Certified bond orders and charges of pentalene in the Pariser–Parr–Pople model

The molecule is C₈H₆, with the SMILES C1=CC2=CC=CC2=C1. Its eight carbons, numbered in that order, have one π orbital each, and the nine bonds are 1–2–…–8, 1–8 and 3–7. The Hamiltonian is H = −Σ tᵢⱼhᵢⱼ + U Σ nᵢ↑nᵢ↓ + Σ Vᵢⱼ(nᵢ − 1)(nⱼ − 1), where hᵢⱼ = Σσ (c†ᵢσ cⱼσ + h.c.) hops along a bond. The hopping tᵢⱼ is 2.2 eV on 3–7, and 2.4 eV on the other bonds, with U = 11.26 eV. The geometry is idealized as flat, with bonds of 1.4 Å and regular rings. The last sum has each pair of atoms once. At r Å apart, Vᵢⱼ is Ohno's form U/√(1 + (Ur/14.4)²) rounded to 0.01 eV, which at the shortest distances gives 7.59 eV at 1.40 Å, 5.54 eV at 2.265 Å and 4.87 eV at 2.663 Å.

Consider the lowest state of this finite lattice model with eight π electrons and total spin S = Sᶻ = 0, or the equal mixture if there are several. We bound its expectation values of 10 local operators X, such as h₁₂, n₃, n₂↑n₂↓ and S₁·S₂. A bond's order is ⟨hᵢⱼ⟩/2.

Bounds are rounded outwards (lower ones down, upper ones up, after a tiny safety margin that can shift even round values). Ratios and percentages come from the printed numbers.

The Hückel levels are −5.535, −3.394, −2.468, −1.045, 0, 3.394, 4.380 and 4.668 eV, so eight free electrons close a shell below a gap of 1.045 eV. Atom by atom, the frontier orbitals are (0.51, 0.11, −0.46, 0.11, 0.51, 0.11, −0.46, 0.11) at −1.045 eV and (0, 0.50, 0, −0.50, 0, 0.50, 0, −0.50) at 0 eV. A Lanczos vector of spin 0 over 4900 determinants shows that the lowest singlet has ⟨H⟩ ≤ −17.5450 eV, against −16.4153 eV for the best determinant found, a correlation energy of 1.1297 eV. So that singlet's ⟨X⟩ lies between the least and greatest values over all moments that obey its ceiling on ⟨H⟩, make ⟨A†B⟩ a positive semidefinite matrix, and have ⟨A†Z⟩ = 0 for Z = Σnᵢ − 8 and the total Sᶻ and S⁺. They are also invariant under spin rotations and the four permutations of the atoms that preserve H. A and B run over 1, cᵢσ, nᵢ, nᵢ↑nᵢ↓, cᵢ↑cᵢ↓ and the spins Sᵢ and the families below, together with adjoints, spin-rotated images and i ↔ j.

level | added | moments | ⟨H⟩ ≥ | room under the ceiling | room/correlation energy | seconds for all X
1 | nᵢ↓cᵢ↑ on the 8 atoms | 96 | −21.2070 | 3.6620 | 324% | 2.4
2 | c†c and cc on all 28 pairs (the D, Q and G conditions); Sᶻᵢcⱼ↑ + S⁻ᵢcⱼ↓ on the 9 bonds | 464 | −17.9604 | 0.4154 | 37% | 29
3 | nᵢcⱼ↑ on the 9 bonds; c†ⱼ↓cᵢ↑cᵢ↓ on the 9 bonds; Sᶻᵢcₖ↑ + S⁻ᵢcₖ↓ on the 12 pairs i, k two bonds apart | 1014 | −17.8205 | 0.2755 | 24% | 100
4 | stationarity conditions, ⟨[H, A†B]⟩ = 0, true of any eigenstate, for A and B of the form cᵢ↑ or nᵢ↓cᵢ↑ | 1033 | −17.8201 | 0.2751 | 24% | 110

Each end of each interval on ⟨X⟩ has its own verified certificate.

X | free electrons | level 1 | level 2 | level 3 | level 4 | symmetry-averaged trial state
h₁₂ | 1.294 | [0.58, 1.42] | [0.98, 1.34] | [1.020, 1.319] | [1.050, 1.294] | 1.250
h₂₃ | 1.063 | [0.30, 1.42] | [0.76, 1.22] | [0.816, 1.192] | [0.865, 1.154] | 0.986
h₃₇ | 1.023 | [−0.83, 1.92] | [0.22, 1.41] | [0.288, 1.338] | [0.390, 1.219] | 1.062
h₁₂ − h₂₃ | 0.231 | [−0.77, 1.10] | [−0.20, 0.53] | [−0.144, 0.470] | [−0.073, 0.392] | 0.264
n₂ | 0.809 | [0.49, 1.44] | [0.71, 1.11] | [0.742, 1.086] | [0.804, 1.048] | 0.836
n₃ | 1.203 | [0.46, 1.63] | [0.86, 1.33] | [0.892, 1.293] | [0.950, 1.215] | 1.168
n₂↑n₂↓ | 0.164 | [0.00, 0.49] | [0.053, 0.222] | [0.068, 0.214] | [0.083, 0.197] | 0.116
n₃↑n₃↓ | 0.362 | [−0.01, 0.68] | [0.09, 0.42] | [0.113, 0.397] | [0.134, 0.360] | 0.310
S₁·S₂ | −0.157 | [−0.68, 0.68] | [−0.321, −0.150] | [−0.307, −0.158] | [−0.307, −0.161] | −0.210
S₂·S₃ | −0.106 | [−0.66, 0.66] | [−0.31, −0.05] | [−0.285, −0.071] | [−0.283, −0.076] | −0.120

Level 3 proves that the interaction lowers ⟨S₁·S₂⟩. No level proves that bond 1–2 has a higher order than 2–3, that the interaction lowers ⟨n₂↑n₂↓⟩, that atom 3 has a negative π charge or that atom 2 has a positive π charge, as in the trial state. Subtracting level 4's intervals of h₁₂ and h₂₃ would give [−0.104, 0.429], 1.15 times as wide as bounding the difference itself. Stationarity narrows the intervals by 2% for S₁·S₂ up to 34% for n₃.

A worse trial state raises the ceiling. At level 3 the interval for h₂₃ then grows like this:

ceiling raised by | room | interval | width/√room
0 | 0.2755 | [0.816, 1.192] | 0.72
0.3 | 0.5755 | [0.719, 1.252] | 0.70
0.8 | 1.0755 | [0.596, 1.310] | 0.69
4 | 4.2755 | [0.107, 1.413] | 0.63

From the first row to the third, the width goes as the room to the power 0.47, near the ½ expected if the least energy at fixed ⟨X⟩ is quadratic in ⟨X⟩.